30 particles with the Coulomb repulsion 1/r in a periodic 3D cell

30 identical classical particles lie in a periodic cell of volume 30, which is a 1 : 1 : 2 box. They and their images interact by v(r) = 1/r, in a uniform neutralizing background. Enclose e₀, the least value of the energy per particle e.

Bounds, including those on the frustration, are rounded outwards (lower ones down, upper ones up). Gaps come from the printed bounds.

The edges are 2.466, 2.466, 4.932, and the wave exp(2πik·x) with indices (n₁ n₂ n₃) has k² = q/24.329, where q = 4n₁² + 4n₂² + n₃². Take Ewald's split v = s + w with s = erfc(√π r)/r, and let a hat denote the Fourier transform. Then e = b + ½ Σ s(r) + ½ Σ m ŵ(k). The first sum is over a particle's partners and images, averaged over particles, and the second over k ≠ 0, with m = |Σ exp(2πik·x)|²/900. The constant is b = [−ŝ(0) − w(0)]/2 = −1.5. Both sums are nonnegative, and a particle's own images give 5.14×10⁻¹⁰, so e₀ ≥ −1.5000.

A Bravais lattice fits if its reciprocal basis has integer indices with determinant ±30. The best found are:
basis | q | first three r (partners) | ½ Σ s | ½ Σ m ŵ | e, at most
(1 2 3) (1 2 −3) (2 −1 3) | 29, 29, 29 | 1.103 (4), 1.133 (8), 1.56 (4) | 0.02638892 | 0.02955277 | −1.44405831
(1 −2 −2) (1 0 5) (1 2 −3) | 24, 29, 29 | 1.056 (4), 1.103 (4), 1.233 (4) | 0.02911 | 0.03325 | −1.43764
(2 −1 −2) (1 −2 3) (2 2 0) | 24, 29, 32 | 1.003 (2), 1.091 (2), 1.13 (2) | 0.02941 | 0.03303 | −1.43756
(1 1 4) (1 −2 3) (2 −1 −3) | 24, 29, 29 | 1.033 (4), 1.157 (2), 1.163 (2) | 0.02953 | 0.03341 | −1.43706
None of 304 numerical descents beats the first.

Following Delsarte and Yudin, move a function g(x) = Σ g_k cos(2πk·x)/30 from the first sum to the second. Both stay nonnegative if g lies below s summed over images and g_k ≥ −ŵ(k), and the bound rises by [g₀ − g(0)]/2. Linear programs find g, and Taylor bounds on boxes prove the inequality. Gaps are relative to the 0.0559 between b and the upper bound. Unused waves have g_k = 0, so their ½ Σ m ŵ is dropped, which is listed for the best trial on the same scale. The relaxed (dual) optimum can give an unused wave an impossible m ≤ −0.002, and the first with k² < 5.5 is named.
q up to | waves | lower bound | gap | dropped | violated | seconds
8 | 28 | −1.4980 | 96% | 53% | m(0 0 3) = −0.71 | 0.3
17 | 76 | −1.4788 | 62% | 53% | m(1 0 4) = −0.26 | 0.4
29 | 174 | −1.4681 | 43% | 7.7% | m(3 0 0) = −0.030 | 0.6
57 | 482 | −1.444913 | 1.5% | under 0.1% | m(3 2 3) = −0.072 | 1.6 (second of two passes)
89 | 926 | −1.4441523 | 0.17% | under 0.1% | – | 11
117 | 1372 | −1.44405882 | 0.00091% | under 0.1% | – | 9.0 (second of two passes)
So −1.44405882 ≤ e₀ ≤ −1.44405831. The smallest gaps also reflect the solver's tolerance, which tightens from row to row.

Some waves of the best certificate, with m averaged over those related by symmetry (uncertified; 0 means zero within the solvers' tolerance):
indices | number | q | k | ŵ | ŵ + g_k | m, relaxed | m, trial
(0 0 1) | 2 | 1 | 0.203 | 6.81 | 6.81 | 0 | 0
(0 0 2) | 2 | 4 | 0.405 | 1.16 | 1.15 | 0 | 0
(1 0 0) | 4 | 4 | 0.405 | 1.16 | 1.14 | 0 | 0
(1 0 4) | 8 | 20 | 0.907 | 0.0293 | 0.0121 | 0 | 0
(2 0 2) | 8 | 20 | 0.907 | 0.0293 | 0.00825 | 0 | 0
(2 1 0) | 8 | 20 | 0.907 | 0.0293 | 0.0053 | 0 | 0
(2 1 1) | 16 | 21 | 0.929 | 0.0245 | 0.0029 | 0 | 0
(1 1 4) | 8 | 24 | 0.993 | 0.0145 | 0.0022 | 0 | 0
(2 1 2) | 16 | 24 | 0.993 | 0.0145 | 5.3×10⁻⁷ | 0 | 0
(0 0 5) | 2 | 25 | 1.014 | 0.0123 | 0.0033 | 0 | 0
(2 0 3) | 8 | 25 | 1.014 | 0.0123 | 1.5×10⁻⁶ | 0 | 0
(1 0 5) | 8 | 29 | 1.092 | 0.00631 | 5.0×10⁻⁷ | 0 | 0
(2 1 3) | 16 | 29 | 1.092 | 0.00631 | 0 | 0.50 | 0.50
(2 0 4) | 8 | 32 | 1.147 | 0.00388 | 1.8×10⁻⁷ | 0 | 0
(2 2 0) | 4 | 32 | 1.147 | 0.00388 | 3.2×10⁻⁷ | 0 | 0
(1 1 5) | 8 | 33 | 1.165 | 0.00331 | 2.7×10⁻⁷ | 0 | 0
(2 2 1) | 8 | 33 | 1.165 | 0.00331 | 5.1×10⁻⁷ | 0 | 0
(0 0 6) | 2 | 36 | 1.216 | 0.00206 | 0 | 1 | 1
(2 1 4) | 16 | 36 | 1.216 | 0.00206 | 0.00064 | 0 | 0
(2 2 2) | 8 | 36 | 1.216 | 0.00206 | 2.8×10⁻⁷ | 0 | 0

The infinite bcc crystal has e = −1.44423075. This cell provably frustrates it, by between 0.000171 and 0.000173 per particle.